Searching for the best lower bound from a fixed number of operators: one C–N σ bond and one N–H σ bond of cytosine with its H9–N1–C2–N8 dihedral at 120°

Cytosine (C₄H₅N₃O, SMILES Nc1cc[nH]c(=O)n1, with its heavy atoms numbered from the left), turned about its N1–C2 bond so that the dihedral H9–N1–C2–N8 is 120° (from 0°). Bond lengths in Å: N1–C2 1.35; N1–H9 1.00. We keep 4 electrons in 4 atom-centred combinations of RHF/6-31G orbitals, and freeze the other 54. They are 1 = sp(N1→C2), 2 = sp(C2→N1), 3 = sp(N1→H9), 4 = s(H9).

Let a_p and b_p remove an up and a down electron from orbital p, and E_pq = a_p†a_q + b_p†b_q. Then H = Σ h_pq E_pq + ½ Σ (pq|rs) (E_pq E_rs − δ_qr E_ps) is defined by these rounded integrals, with h_pq = h_qp and (pq|rs) = (qp|rs) = (rs|pq). Any others are set to zero. That can drop small repulsion integrals, apart from their mean field, which we add to h. With that and the rounding, this H is only a model of the active space. Energies are in millihartree.
h11 = −2394, h22 = −1746, h33 = −2414, h44 = −1599, h12 = −606, h13 = −183, h14 = −73, h23 = −78, h24 = −61, h34 = −445
(11|11) = 967, (11|22) = 561, (11|33) = 746, (11|44) = 397, (22|22) = 837, (22|33) = 418, (22|44) = 278, (33|33) = 935, (33|44) = 526, (44|44) = 798
(12|12) = 15, (13|13) = 69, (14|14) = 7, (23|23) = 9, (34|34) = 16
(11|12) = 12, (11|13) = 18, (11|14) = 35, (11|23) = 6, (11|24) = −6, (11|34) = −28, (22|12) = 24, (22|13) = 14, (22|14) = 20, (22|23) = −31, (22|24) = −13, (22|34) = −5, (33|12) = −15, (33|13) = 24, (33|14) = 12, (33|23) = 33, (33|24) = −4, (33|34) = −3, (44|12) = −2, (44|13) = 18, (44|14) = −20, (44|23) = 19, (44|24) = −4, (44|34) = 30
(12|13) = 5, (12|23) = −4, (12|34) = 2, (13|14) = −8, (13|23) = −3, (13|34) = 6, (14|34) = −4

E₀ is the lowest energy of this finite-basis H for 4 electrons with total spin 0. ⟨H⟩ is linear in the moments γ_pq = ⟨E_pq⟩ and Γ(pq|rs) = ⟨E_pq E_rs⟩ − δ_qr γ_ps, the spin-free one- and two-electron reduced density matrices (RDMs). As H is real, we can take the state to be real, with γ_pq = γ_qp and Γ(pq|rs) = Γ(rs|pq) = Γ(qp|sr). Minimizing ⟨H⟩ over all values of the moments that meet a chosen set of necessary conditions is a semidefinite program, and gives a lower bound (the variational 2-RDM method, or bootstrap).

Our operators are the excitations E_pq, the triplet excitations M_pq = √6 b_p†a_q, the singlet pairs S_pq = b_q a_p + b_p a_q, the triplet pairs T_pq = √6 a_q a_p, the hole pairs S† and T†, and c_p = √2 a_p and c†. The square roots only clear fractions. Averaging a state over all directions of its spin leaves γ and Γ unchanged, so we always do so, for trial states too. Then γ and Γ determine the averages of our operators' products. Normal ordering gives
⟨S_pq†S_rs⟩ = Γ(pr|qs) + Γ(ps|qr)
⟨T_pq†T_rs⟩ = Γ(pr|qs) − Γ(ps|qr)
For holes, add 2δ_pq w_rs + 2δ_rs w_pq − δ_ps w_rq − δ_rq w_ps to each Γ(pq|rs), where w = δ − γ.

The N-representability conditions that we impose are:
- Sum rules, two for the number of electrons and one for the total spin: Σ γ_pp = 4, Σ_r Γ(pq|rr) = 3γ_pq and Σ_r Γ(pr|rq) = 0.
- Box bounds: 0 ≤ γ_pp ≤ 2, 0 ≤ Γ(pp|qq) ≤ 4, and any other γ is within ±1 and Γ within ±2.
- ⟨A†A⟩ ≥ 0 for each single operator A above.
- The square O†O has ⟨O†O⟩ ≥ 0 for every real combination O of the operators in a chosen basis, so that their moment matrix ⟨A†B⟩ is positive semidefinite. It has a block for each type of operator, and the constant 1 counts as type E. Complete blocks give the P (S, T), Q (S†, T†) and G (E, M) conditions.

This H is small enough to diagonalize, so we do that first. To make a trial state, we take the main kets of the exact lowest state, and optimize and round their amplitudes. This trial state, which we don't normalize, gives an upper bound. In its kets, pq creates the singlet pair a_p†b_q† + a_q†b_p†, and pp creates a_p†b_p†.
ψ = 200|12 33⟩ + 187|11 33⟩ + 179|12 34⟩ + 177|11 34⟩ + 162|22 33⟩ + 132|22 34⟩ + 116|11 44⟩ + 106|12 44⟩ + 73|22 44⟩ − 5|11 22⟩ + 5|13 24⟩ − 5|33 44⟩ − 4|13 22⟩ − 4|24 33⟩ − 3|13 44⟩ − 3|14 22⟩ − 3|14 33⟩ − 2|23 44⟩
Its energy is U ≈ −7106.208, and its correlation energy, counted from the determinant of its most occupied natural orbitals, is 30. The orbitals hold 1.11, 0.89, 1.25 and 0.75 electrons. By the gap we mean U minus the lower bound, and by a gain or loss a rise or fall of the lower bound. We also solve with complete blocks beforehand, and use that bound and E₀ to judge our progress and decide when to stop.

We start with these operators in the basis:
Complete blocks: E, M
The bound is then −7110.69.

We may add 8 operators, and want the smallest gap. We first choose them greedily. At each step we look for single operators or small groups that would rule out the current minimizer, and shortlist them, mainly by cheap estimates that use ψ. We try each candidate by solving again, and keep the one that raises the bound most per operator. Those that we show or work through are picked afterwards: the winner, and a sample that favours large gains and violations. Choices are made before rounding, and ties or very near ties are broken arbitrarily. Gains, losses and computed bounds follow from the rounded gaps, so a very small gain or loss shows as zero. Moments, matrix entries, weights and other diagnostics are each rounded from unrounded values, so they can disagree in the last digits, or show as zero when small. Numbers are computed in floating point unless they are called proved. Proved bounds are rounded outwards, and the windows between them come from the printed numbers, as do percentages. By the minimizer we mean the optimal moments, taken near their analytic centre if they aren't unique.

The dual solution is a certificate: it writes ⟨H⟩ as the bound plus nonnegative terms, such as weighted squares. A term's slack is its value in ψ, so the slacks add up to the gap and show where the bound, or ψ, falls short. In a tight certificate, an operator's square can therefore have a large weight only if the operator nearly annihilates ψ. A certificate's split into squares isn't unique, so squares that we quote in different places can come from different splits. If a square averages to −v at the minimizer, forcing it up to zero should raise the bound by about kv²/2, where k is its stiffness. A new operator often gains more than that, since it allows other squares too. One extra solve gives the stiffness of every square: 1/k = gᵀ(∇²Φ)⁻¹g, where g is the gradient of that average with respect to the independent moments, and Φ = −μ Σ log det is the interior-point solver's barrier, summed over the blocks and scalar inequalities, at the central path's point with μ = gap/200.

Step 1. The gap is 4.48. We try 22 candidates, and show 6.
Slack in each block or other part of the certificate, leaving out any that rounds to zero: single operators 0.02, E 3.12, M 1.34.
Terms with most slack, taking at most one from each block: the square of E31 + 0.96 E13 − 0.61 E32 − 0.49 E22 + … with weight 60 has 1.1; the square of M42 − 0.6 M23 − 0.59 M41 − 0.5 M13 + … with weight 12 has 0.6.
The off-diagonal moments that lower the minimizer's energy most, relative to ψ, are Γ(13|13) = −0.07 (−0.01 in ψ; coefficient 69 in ⟨H⟩, counting every term with this moment), γ13 = 0.0017 (−0.0018 in ψ; coefficient −366 in ⟨H⟩), Γ(23|23) = −0.07 (−0.01 in ψ; coefficient 9 in ⟨H⟩) and Γ(14|14) = −0.07 (−0.01 in ψ; coefficient 7 in ⟨H⟩).
add | lowest eigenvector of the enlarged matrix | eigenvalue −v | eigenvector's square in ψ | k | kv²/2 | gain
S12, S22, S34, S44 | 0.6 S44 + 0.6 S22 − 0.4 S12 − 0.3 S34 | −0.036 | 0.012 | 3300 | 2.1 | 1.93
S12, S22, S44 | 0.8 S22 − 0.6 S12 + 0.2 S44 | −0.018 | 0.017 | 7700 | 1.2 | 1.38
S22, S34, S44 | 0.9 S44 − 0.5 S34 + 0.2 S22 | −0.017 | 0.016 | 9200 | 1.3 | 1.56
S11†, S12†, S33† | 0.8 S11† + 0.6 S12† + 0.2 S33† | −0.019 | 0.017 | 8900 | 1.6 | 1.74
S11†, S12†, S33†, S34† | 0.6 S33† + 0.6 S11† + 0.4 S12† + 0.3 S34† | −0.038 | 0.011 | 4000 | 2.9 | 2.34
S11†, S33†, S34† | 0.8 S33† + 0.5 S34† + 0.2 S11† | −0.018 | 0.016 | 9500 | 1.5 | 1.68
We keep S11†, S12†, S33† and S34†. The operator S12† + 1.1 S11† puts an electron into the bonding combination of sp(C2→N1) and sp(N1→C2), φ2 + 1.1φ1 (where φ_p is orbital p), which already holds 1.99 electrons. So its square averages to only 0.031 in ψ, against 1.1 for S12† alone. The new certificate has S12† in the square of S11† + 0.73 S12† + 0.63 S33† + 0.33 S34†, with weight 50.

Step 2. The gap is 2.143. We try 14 candidates, and show 7.
Terms with most slack: the square of E11 + 0.81 E22 − 0.78 E13 − 1.66 + … with weight 162 has 0.6; the square of S33† + 0.72 S11† + 0.57 S34† + 0.5 S12† with weight 67 has 0.26.
Off the diagonal, the energy is lowered most by Γ(13|13) = −0.026 (−0.007 in ψ; coefficient 69 in ⟨H⟩), γ13 = 0.0014 (−0.0018 in ψ; coefficient −366 in ⟨H⟩), γ14 = −0.0034 (−0.0058 in ψ; coefficient −146 in ⟨H⟩) and Γ(13|31) = −0.6950 (−0.6919 in ψ; coefficient 69 in ⟨H⟩).
The minimizer has Γ(23|23) = −0.026 (−0.006 in ψ; coefficient 9 in ⟨H⟩). For A = S33†, B = S22†, C = S12† and D = S34†,
⟨A†A⟩ = 4 − 4γ33 + 2Γ(33|33) = 0.4053
⟨A†B⟩ = 2Γ(23|23) = −0.0521, ⟨B†B⟩ = 4 − 4γ22 + 2Γ(22|22) = 1.0895
⟨A†C⟩ = 2Γ(13|23) = 0.0230, ⟨B†C⟩ = −2γ12 + 2Γ(12|22) = −1.1082, ⟨C†C⟩ = 2 − γ11 − γ22 + Γ(11|22) + Γ(12|21) = 1.1299
⟨A†D⟩ = −2γ34 + 2Γ(33|34) = −0.6662, ⟨B†D⟩ = 2Γ(23|24) = −0.0100, ⟨C†D⟩ = Γ(13|24) + Γ(14|23) = 0.0532, ⟨D†D⟩ = 2 − γ33 − γ44 + Γ(33|44) + Γ(34|43) = 1.1025
So O = A + 0.75B + 0.7C + 0.6D has ⟨O†O⟩ = −0.0046, against 0.0052 in ψ.
Adding S22† would give the enlarged matrix the lowest eigenvalue −0.0025, whose eigenvector's square has stiffness 16000, which suggests a gain of 0.050. It gains 0.154.
Other candidates:
add | eigenvector | −v | in ψ | k | kv²/2 | gain
S11, S34, S44 | 0.9 S44 − 0.5 S34 + 0.05 S11 | −0.0015 | 0.0029 | 41000 | 0.046 | 0.038
S22, S34, S44 | 0.9 S44 − 0.5 S34 + 0.06 S22 | −0.0016 | 0.0029 | 39000 | 0.050 | 0.043
S22†, S44† | 0.5 S22† + 0.5 S34† + 0.5 S12† + 0.5 S44† + … | −0.013 | 0.0018 | 6600 | 0.56 | 0.514
S44† | 0.6 S11† + 0.5 S34† + 0.4 S12† + 0.4 S44† + … | −0.0024 | 0.0023 | 11000 | 0.032 | 0.126
T12, T34 | 0.7 T34 + 0.7 T12 | −0.0029 | 0.00062 | 35000 | 0.15 | 0.115
T12†, T34† | 0.7 T12† + 0.7 T34† | −0.0029 | 0.00062 | 35000 | 0.15 | 0.115
We keep S22† and S44†. The operator S44† + 1.3 S34† puts an electron into the bonding combination of s(H9) and sp(N1→H9), φ4 + 1.3φ3, which already holds 1.98 electrons. So its square averages to only 0.037 in ψ, against 1.4 for S44† alone. The new certificate has S44† in the square of S34† + 0.65 S44† + 0.46 S33† + 0.4 S22† + …, with weight 49.

Step 3. The gap is 1.629. We try 9 candidates, and show 7.
Slack by part: E 1.04, M 0.35, S† 0.24.
The minimizer has Γ(14|23) = 0.021 (0.009 in ψ; coefficient 0 in ⟨H⟩). For A = T34 and B = T12,
⟨A†A⟩ = Γ(33|44) − Γ(34|43) = 0.0005
⟨A†B⟩ = Γ(13|24) − Γ(14|23) = −0.0023, ⟨B†B⟩ = Γ(11|22) − Γ(12|21) = 0.0009
So O = A + 0.9B has ⟨O†O⟩ = −0.0029, against 0.0011 in ψ.
Adding T12 and T34 would give eigenvalue −0.0016 and stiffness 85000, so we expect 0.11. They gain 0.113.
Other candidates:
add | eigenvector | −v | in ψ | k | kv²/2 | gain
S13† | 0.5 S12† + 0.5 S11† + 0.5 S33† + 0.013 S13† + … | −0.000048 | 0.00079 | 1900000 | 0.002 | 0.007
S13†, S14† | 0.7 S11† − 0.4 S44† + 0.4 S33† + 0.3 S12† + … | −0.00017 | 0.0019 | 230000 | 0.003 | 0.014
S13†, S24† | 0.6 S11† + 0.6 S33† − 0.3 S44† − 0.3 S22† + … | −0.00020 | 0.0021 | 260000 | 0.005 | 0.015
S23† | 0.6 S12† + 0.5 S34† + 0.4 S11† − 0.01 S23† + … | −0.000042 | 0.00068 | 2400000 | 0.002 | 0.006
S23†, S24† | 0.7 S11† + 0.6 S33† + 0.3 S12† − 0.2 S44† + … | −0.00012 | 0.0018 | 310000 | 0.002 | 0.011
T12†, T34† | 0.7 T12† + 0.7 T34† | −0.0016 | 0.00063 | 85000 | 0.11 | 0.113
We keep T12 and T34.

With 8 operators added, the bound is −7107.724 and the gap is 1.516.

Later choices can make earlier ones redundant, so we next try swaps. We take out each of the added operators in turn, try up to 20 likely others in its place, and list the best of them. For up to seven rounds we make the best swap, unless it gains very little. After the first round, a table may show only the best swap and a random sample of the others.

Swap 1. The gap is 1.516.
take out | gap without it | put in | gap then
S11† | 2.107 | T14 | 2.098
S12† | 2.404 | S13† | 2.390
S22† | 1.832 | S13† | 1.816
S33† | 2.364 | S23† | 2.358
S34† | 2.269 | S13† | 2.262
S44† | 1.804 | T14 | 1.795
T12 | 1.629 | S13† | 1.622
T34 | 1.629 | S13† | 1.622
These swaps would gain very little, if anything, so we stop.

A greedy search favours the blocks that it has already opened. So for each block that lacks more than 4 operators at the start, we also try filling it first, and using the others only once it stops gaining. In both stages we undo any last steps that gain little per operator. These are the operators picked, with the gap after each:
Block S first: S22, S34 and S44 → 2.915; S12 → 2.550; S11 and S33 → 2.093; S14 → 1.956.
Block S† first: we end with the same operators as the greedy search.
Block T first: we find no operator or small group in it that is worth adding.
Block T† first: we find no operator or small group in it that is worth adding.
We also try a beam search, with a tighter shortlist. It extends each basis by only its most promising candidates, and keeps the best four such bases of each size, counting those with equal gaps as one. It picks these, with the gap after each: S11†, S12†, S33† and S34† → 2.143; S11, S12, S33 and S34 → 1.328.

We can also work downwards, by completing blocks and then repeatedly dropping the new operators that the certificate needs least, until few enough are left:
blocks completed | new operators | gap with them all | left after pruning | gap
all | 40 | 0.733 | S11, S12, S33, S34, S11†, S12†, S33†, S34† | 1.328
We also try completing block S or block S†, but even that doesn't beat the greedy choice, so we don't prune them.

The best choice that we kept is S11, S12, S33, S34, S11†, S12†, S33† and S34†, with a gap of 1.328 against the greedy 1.516. It has 4 operators in common with the greedy choice.

Completing every block, which gives all of P, Q and G, would leave a gap of 0.733. Adding the T1 and T2 conditions as well, ⟨O†O + OO†⟩ ≥ 0 for every cubic O, would leave 0.064.

The sum-of-squares certificate for the conditions that we chose, rounded to rational numbers and verified in exact arithmetic, proves E₀ ≥ −7107.536. These are some of its main squares:
weight | operator | slack
948 | E11 + 0.6 E22 + 0.39 E33 − 1.99 + … | 0.20
457 | E22 + 0.5 E12 − 0.38 E21 − 1.03 + … | 0.09
333 | E33 − 0.55 E34 + 0.31 E43 − 1 + … | 0.11
208 | M11 + 0.53 M22 − 0.32 M12 + 0.26 M44 + … | 0.15
88 | M22 + 0.64 M12 + 0.58 M44 − 0.53 M21 + … | 0.04
49 | M44 + 0.8 M34 − 0.46 M43 − 0.14 M31 + … | 0.05
The sum E11 + E22 counts the electrons in sp(N1→C2) and sp(C2→N1) together, and that number fluctuates much less than its parts: its variance is 0.0008 in ψ, against 0.43 for E11 alone.
The operator E22 − 0.9 E21 takes an electron from the antibonding combination of sp(C2→N1) and sp(N1→C2), φ2 − 0.9φ1, which holds only 0.011 electrons. So its square averages to only 0.031 in ψ, against 1.2 for E22 alone.
The operator E33 − 1.3 E34 takes an electron from the antibonding combination of sp(N1→H9) and s(H9), φ3 − 1.3φ4, which holds only 0.017 electrons. So its square averages to only 0.063 in ψ, against 1.9 for E33 alone.

With the trial state, we have proved −7107.536 ≤ E₀ ≤ −7106.207, a window of 1.329, or 4.4% of ψ's correlation energy. Our earlier diagonalization gave E₀ ≈ −7106.271, so the lower bound is off by 1.265 and the upper by 0.064.